Certifying the spin gap of an acyclic C₁₂H₁₄ non-Kekulé diradical in the Pariser–Parr–Pople model

The molecule is C₁₂H₁₄, with the SMILES [CH2]C(=C)C([CH2])=C(C=C)C=CC=C. Its 12 carbons, numbered in that order, have one π orbital each, and the 11 bonds are 1–2–3, 4–5, 6–7–8, 9–10–11–12, 2–4, 4–6 and 6–9. The Hamiltonian is H = −t Σ hᵢⱼ + U Σ nᵢ↑nᵢ↓ + Σ Vᵢⱼ(nᵢ − 1)(nⱼ − 1), where hᵢⱼ = Σσ (c†ᵢσ cⱼσ + h.c.) hops along a bond. Here t = 2.4 eV and U = 11.13 eV. The geometry is idealized as flat, with bonds of 1.4 Å and 120° angles; 1–2–4–5, 2–4–6–7, 9–6–7–8, 4–6–9–10, 6–9–10–11 and 9–10–11–12 are trans. The last sum has each pair of atoms once. At r Å apart, Vᵢⱼ is the Mataga–Nishimoto form U/(1 + Ur/14.4) rounded to 0.01 eV, which at the shortest distances gives 5.35 eV at 1.40 Å, 3.87 eV at 2.425 Å and 3.52 eV at 2.80 Å.

For 12 π electrons in this finite lattice model, E(S) is the lowest energy with total spin S. Which spin lies lowest, and by how much?

Bounds are rounded outwards (lower ones down, upper ones up). Gaps and ratios come from the rounded numbers.

The Hückel levels are ±5.300, ±4.092, ±3.394, ±2.067, ±1.655 and 0 (twice) eV, so 12 free electrons leave an open shell, with two in the two orbitals at 0 eV. That level is spanned by |1⟩ − |3⟩ and |5⟩ − |6⟩ + |8⟩ + |10⟩ − |12⟩, which share no atom. Atoms 1, 3, 4, 7, 9 and 11 form one sublattice, against six in the other, so Ovchinnikov's rule suggests S = 0. The table has the first four of the seven possible spins.

S | multiplets | free electrons | E(S) ≤ (Lanczos vector)
0 | 226,512 | −33.02 | −19.779
1 | 382,239 | −33.02 | −19.696
2 | 196,625 | −29.71 | −17.667
3 | 44,044 | −25.57 | −15.288

The trial states suggest Δ = E(1) − E(0) ≈ 0.083 eV, but a positive lower bound on Δ needs a lower bound on E(1) above −19.779 eV. We minimize ⟨H⟩ over moments for which ⟨A†B⟩ is a positive semidefinite matrix, and verify the dual solution in interval arithmetic. The sector enters as ⟨A†Z⟩ = 0 for Z = Σnᵢ − 12 and the total Sᶻ − S and S⁺, which annihilate a multiplet's top state. Moments are averaged over particle–hole conjugation. Rung 0 draws A and B from 1, cᵢσ, nᵢ, nᵢ↑nᵢ↓, cᵢ↑cᵢ↓ and the spins Sᵢ, and each later rung adds a family, all together with adjoints, spin-rotated images and i ↔ j.

rung | added | moments | seconds | E(0) ≥ | E(1) ≥ | Δ ≥ | Δ ≤
0 | – | 312 and 552 | 0.7 | −33.016 | −33.016 | −13.237 | 13.320
1 | nᵢ↓cᵢ↑ on the 12 atoms | 408 and 750 | 0.9 | −23.225 | −22.641 | −2.862 | 3.529
2 | c†ᵢσ cⱼσ′ and cᵢσ cⱼσ′ on the 11 bonds | 809 and 1730 | 7.5 | −21.276 | −20.836 | −1.057 | 1.580
3 | Sᶻᵢcⱼ↑ + S⁻ᵢcⱼ↓ on the 11 bonds | 1113 and 2338 | 15 | −20.522 | −20.308 | −0.529 | 0.826
4 | nᵢcⱼ↑ on the 11 bonds | 1585 and 3295 | 34 | −20.449 | −20.207 | −0.428 | 0.753

No rung proves Δ > 0: the last leaves 0.511 eV between the bounds on E(1), which is 6.2 times the expected gap. The differences of each rung's two lower bounds, 0.584, 0.440, 0.214 and 0.242 eV from rung 1 on, are only estimates. At rung 2, a rotation-invariant mixture with only ⟨S²⟩ ≥ 2 has 809 moments and gives E(1) ≥ −21.268 eV, a loss of 0.432 eV. Keeping Sᶻ = 1 but dropping the condition on S⁺ gives −20.865 eV, a loss of 0.029 eV.

Some uncertified moments at rung 4, beside the trial states', are:

moment | S = 0, optimum | S = 0, trial | S = 1, optimum | S = 1, trial
⟨Sᶻ₁⟩ | 0.000 | 0.000 | 0.286 | 0.289
⟨Sᶻ₂⟩ | 0.000 | 0.000 | −0.066 | −0.074
⟨Sᶻ₃⟩ | 0.000 | 0.000 | 0.287 | 0.288
⟨Sᶻ₄⟩ | 0.000 | 0.000 | −0.008 | −0.035
⟨Sᶻ₅⟩ | 0.000 | 0.000 | 0.121 | 0.116
⟨Sᶻ₆⟩ | 0.000 | 0.000 | 0.111 | 0.162
⟨Sᶻ₇⟩ | 0.000 | 0.000 | −0.036 | −0.064
⟨Sᶻ₈⟩ | 0.000 | 0.000 | 0.114 | 0.151
⟨h₁₂⟩ | 1.151 | 1.159 | 1.148 | 1.169
⟨h₂₃⟩ | 1.151 | 1.161 | 1.149 | 1.172
⟨h₂₄⟩ | 0.741 | 0.672 | 0.710 | 0.616
⟨h₄₅⟩ | 1.321 | 1.368 | 1.330 | 1.425
⟨h₄₆⟩ | 0.882 | 0.835 | 0.865 | 0.797
⟨h₆₇⟩ | 0.914 | 0.849 | 0.888 | 0.858
⟨h₆₉⟩ | 1.046 | 0.997 | 1.053 | 1.024
⟨h₇₈⟩ | 1.447 | 1.497 | 1.471 | 1.488
electrons per orbital at −2.067 | 1.827 | 1.810 | 1.813 | 1.817
electrons per orbital at −1.655 | 1.774 | 1.758 | 1.752 | 1.767
electrons per orbital at 0.000 | 1.000 | 1.000 | 1.000 | 1.000
electrons per orbital at 1.655 | 0.226 | 0.242 | 0.248 | 0.233

For the plain Hubbard model on the same graph, in units of t, the first rungs give these lower bounds on Δ.

model | E(0) ≤ | E(1) ≤ | difference | rung 1 | rung 2 | rung 3
Hubbard, U = 1t | −11.186 | −11.176 | 0.010 | −0.136 | −0.127 | −0.047
Hubbard, U = 2t | −9.115 | −9.090 | 0.025 | −0.413 | −0.346 | −0.127
Hubbard, U = 4t | −6.269 | −6.229 | 0.040 | −0.801 | −0.641 | −0.233